Intermediate Hamiltonians for a spiked oscillator

In the continuum in three dimensions, H = −∇² + V(r) (ħ = 1, mass ½), with V(r) = r² + 10/√r. Bound the lowest level E with ℓ = 0 and with ℓ = 1, by splitting off a solvable harmonic Hamiltonian H₀ and projecting the rest on N functions. Errors, in brackets, are relative to the kinetic energy.

Bounds are rounded outwards (lower ones down, upper ones up). Errors come from the printed numbers.

Write H = H₀ + W with W > 0. By Cauchy–Schwarz, W ≥ Σ|i⟩(B⁻¹)ᵢⱼ⟨j| for any N functions, where Bᵢⱼ = ⟨i|1/W|j⟩. Bazley takes H₀'s lowest eigenstates, so the levels are bounded below by those of an N×N matrix, but capped at the first level of H₀ that is left out. Ritz's upper bound uses ⟨i|W|j⟩ in place of B⁻¹. Integrals and eigenvalues are enclosed in interval arithmetic, and errors are measured from the middle of a validated node count's interval. The tables give that matrix's lowest eigenvalue, the cap, and the resulting bounds.

For ℓ = 0, 12.09312 < E < 12.09313, with a kinetic energy near 0.922, and the next level is between 15.47638 and 15.47639, with a kinetic energy near 2.75. The base potential r² leaves W = 10/√r. H₀'s levels begin 3, 7 and 11, and its first two reduced radial functions are r e^(−r²/2) and (1 − 2r²/3)r e^(−r²/2). In the first, ⟨1/W⟩ ≈ 0.1037051, whose inverse 9.64273 replaces ⟨W⟩ ≈ 10.2277. For N = 2, with normalized functions, B ≈ [[0.10370510, −0.021168715], [−0.021168715, 0.12531033]] and B⁻¹ ≈ [[9.987110, 1.687126], [1.687126, 8.265195]].
N | matrix's lowest | cap | lower | Ritz | lower, next level
1 | 12.6427 | 7 | 7.00 (552%) | 13.23 (123%) | 7.00 (308%)
2 | 12.09052 | 11 | 11.00 (119%) | 12.0964 (0.36%) | 11.00 (163%)
3 | 12.09049 | 15 | 12.0904 (0.30%) | 12.0964 (0.36%) | 15.00 (17%)
4 | 12.09071 | 19 | 12.0907 (0.26%) | 12.0953 (0.24%) | 15.4675 (0.32%)
6 | 12.09128 | 27 | 12.0912 (0.21%) | 12.0942 (0.12%) | 15.4693 (0.26%)
The cap sets the lower bound on E at N = 1 and 2.

Lowering the base to r² − 6 makes W more nearly constant, but lowers the caps. In its lowest state, ⟨1/W⟩ ≈ 0.0631599, whose inverse 15.8328 replaces ⟨W⟩ ≈ 16.2277. For N = 2, with normalized functions, B ≈ [[0.06315993, −0.007905591], [−0.007905591, 0.06999406]] and B⁻¹ ≈ [[16.05987, 1.813907], [1.813907, 14.49180]].
N | matrix's lowest | cap | lower | Ritz | lower, next level
1 | 12.8328 | 1 | 1.0 (1200%) | 13.23 (123%) | 1.0 (526%)
2 | 12.09207 | 5 | 5.00 (769%) | 12.0964 (0.36%) | 5.0 (381%)
3 | 12.09204 | 9 | 9.00 (335%) | 12.0964 (0.36%) | 9.00 (236%)
4 | 12.09187 | 13 | 12.0918 (0.14%) | 12.0953 (0.24%) | 13.00 (90%)
6 | 12.09199 | 21 | 12.0919 (0.13%) | 12.0942 (0.12%) | 15.4722 (0.15%)
The cap sets the lower bound on E at N = 1, 2 and 3.
The lowered base gives the better lower bound on E at N = 4 and 6.

For ℓ = 1, 13.047002 < E < 13.047003, with a kinetic energy near 1.76, and the next level is between 16.616958 and 16.616959, with a kinetic energy near 3.71. With the base r², H₀'s levels begin 5, 9 and 13, and its first two reduced radial functions are r²e^(−r²/2) and (1 − 2r²/5)r²e^(−r²/2). In the first, ⟨1/W⟩ ≈ 0.1209893, whose inverse 8.26519 replaces ⟨W⟩ ≈ 8.52305. For N = 2, with normalized functions, B ≈ [[0.12098928, −0.019130086], [−0.019130086, 0.13611294]] and B⁻¹ ≈ [[8.453040, 1.188038], [1.188038, 7.513814]].
N | matrix's lowest | cap | lower | Ritz | lower, next level
1 | 13.265 | 9 | 9.00 (230%) | 13.53 (27%) | 9.00 (205%)
2 | 13.046027 | 13 | 13.000 (2.7%) | 13.0495 (0.14%) | 13.00 (97%)
3 | 13.046023 | 17 | 13.04602 (0.056%) | 13.0484 (0.079%) | 16.6136 (0.091%)
4 | 13.046271 | 21 | 13.04627 (0.042%) | 13.04763 (0.036%) | 16.6138 (0.085%)
6 | 13.046603 | 29 | 13.04660 (0.023%) | 13.04721 (0.012%) | 16.6151 (0.050%)
The cap sets the lower bound on E at N = 1 and 2.

Lowering the base to r² − 6 makes W more nearly constant, but lowers the caps. In its lowest state, ⟨1/W⟩ ≈ 0.0696148, whose inverse 14.3648 replaces ⟨W⟩ ≈ 14.5230. For N = 2, with normalized functions, B ≈ [[0.0696148143, −0.00636350127], [−0.00636350127, 0.0738023482]] and B⁻¹ ≈ [[14.4788769, 1.24842032], [1.24842032, 13.6573476]].
N | matrix's lowest | cap | lower | Ritz | lower, next level
1 | 13.365 | 3 | 3.0 (571%) | 13.53 (27%) | 3.0 (367%)
2 | 13.047166 | 7 | 7.00 (344%) | 13.0495 (0.14%) | 7.00 (259%)
3 | 13.046802 | 11 | 11.00 (116%) | 13.0484 (0.079%) | 11.00 (151%)
4 | 13.046721 | 15 | 13.04672 (0.016%) | 13.04763 (0.036%) | 15.00 (44%)
6 | 13.046796 | 23 | 13.04679 (0.012%) | 13.04721 (0.012%) | 16.61610 (0.023%)
The cap sets the lower bound on E at N = 1, 2 and 3.
The lowered base gives the better lower bound on E at N = 4 and 6.